Ground-state bootstrap of three coupled Kerr oscillators

Bosonic modes a, b and c have, with no cut-off on the number of quanta,
  H = a†²a² − a†a + b†²b² − b†b + c†²c² − c†c − 2(a†b† + ab) − 2(a†c† + ac).
Bound its lowest eigenvalue E₀ on both sides.

Bounds, including derived ones, are rounded outwards (lower ones down, upper ones up). Widths and growth factors come from the printed numbers.

H conserves a†a − b†b − c†c. Means are taken in a ground state, averaged over all phase rotations that fix H, (b, c) → (c, b) and complex conjugation, so they are real. The equations of motion are
  [a, H] = 2a†a² − a − 2b† − 2c†
  [b, H] = 2b†b² − 2a† − b
  [c, H] = 2c†c² − 2a† − c
Stationarity, ⟨[O, H]⟩ = 0, gives
  O = ab: 2⟨a†a²b⟩ + 2⟨b†ab²⟩ − 2⟨a†a⟩ − 2⟨ab⟩ − 2⟨b†b⟩ − 2⟨c†b⟩ − 2 = 0
  O = ac: 2⟨a†a²c⟩ + 2⟨c†ac²⟩ − 2⟨a†a⟩ − 2⟨ac⟩ − 2⟨c†b⟩ − 2⟨c†c⟩ − 2 = 0
No operator lowers the ground energy, so ⟨O†[H, O]⟩ ≥ 0:
  O = a: −2⟨a†²a²⟩ + ⟨a†a⟩ + 2⟨ab⟩ + 2⟨ac⟩ ≥ 0
  O = a†: 2⟨a†²a²⟩ + 3⟨a†a⟩ − 2⟨ab⟩ − 2⟨ac⟩ − 1 ≥ 0
  O = b: −2⟨b†²b²⟩ + 2⟨ab⟩ + ⟨b†b⟩ ≥ 0
  O = b†: 2⟨b†²b²⟩ − 2⟨ab⟩ + 3⟨b†b⟩ − 1 ≥ 0
  O = a†a: 2⟨ab⟩ + 2⟨ac⟩ ≥ 0
  O = a†b: 2⟨a†²b†a²b⟩ − 2⟨a†b†²ab²⟩ + 2⟨a†a²b⟩ + 4⟨a†b†ab⟩ − 2⟨b†ab²⟩ − 2⟨b†abc⟩ − 2⟨b†²b²⟩ + 4⟨ab⟩ ≥ 0

By themselves, squares O†O with O above degree 2 add nothing, since their leading terms can't cancel. They count in the rows that impose both ⟨O†O⟩ ≥ 0 and ⟨O†[H, O]⟩ ≥ 0. The table has the least and greatest ⟨H⟩ that the constraints allow, for all O up to a degree, from exactly checked semidefinite duals. The width between them is relative to 3.91, the best upper bound's gain over the best coherent state, whose energy is about −10.458.

constraints | free moments | lower | upper | width | seconds
squares only | 17 | −14.53 | none | — | 0.09
both, degree 2 | 32 | −14.53 | −6.67 | 2.0 | 0.2
both, degree 3 | 76 | −14.462 | −13.47 | 0.25 | 0.8
both, degree 4 | 147 | −14.428 | −14.291 | 0.035 | 7
both, degree 5 | 257 | −14.36485 | −14.336 | 0.0074 | 110

A trial state with 18 oscillator states a mode gives E₀ ≤ −14.36467. With constraints left out at degree 4, each bound's distance from the opposite end of the best interval, [−14.36485, −14.36467], grows by the factor in brackets:

restriction | lower | upper
O above degree 2 only annihilates | −14.52 (×2.5) | −8.97 (×73)
O above degree 2 has at most one creation operator | −14.438 (×1.2) | −13.81 (×7.5)
no O above degree 2 mixes modes | −14.49 (×2.0) | −7.87 (×88)
⟨O†[H, O]⟩ ≥ 0 only to degree 3, stationarity kept | −14.428 (×1.0) | −14.290 (×1.0)
⟨O†O⟩ only to degree 3 | −14.433 (×1.1) | −14.20 (×2.2)

With ⟨H⟩ at most the trial state's energy, the constraints bound other means, beside uncertified values.

mean of | certified at degree 4 | an optimum with squares only
a†a | [2.43, 2.64] | 2.54
b†b | [1.81, 2.08] | 1.96
a†²a² | [4.71, 5.52] | 5.05
a†b† + ab | [4.53, 4.64] | 4.59
a†b†ab | [5.38, 5.67] | 5.55

The best coherent state, rounded to a = 1.5, b = 1.3 and c = 1.3, gives E₀ ≤ −10.455. The ratio ⟨a†²a²⟩/⟨a†a⟩² is in [0.67, 0.94], so the number distribution is narrower than Poisson's.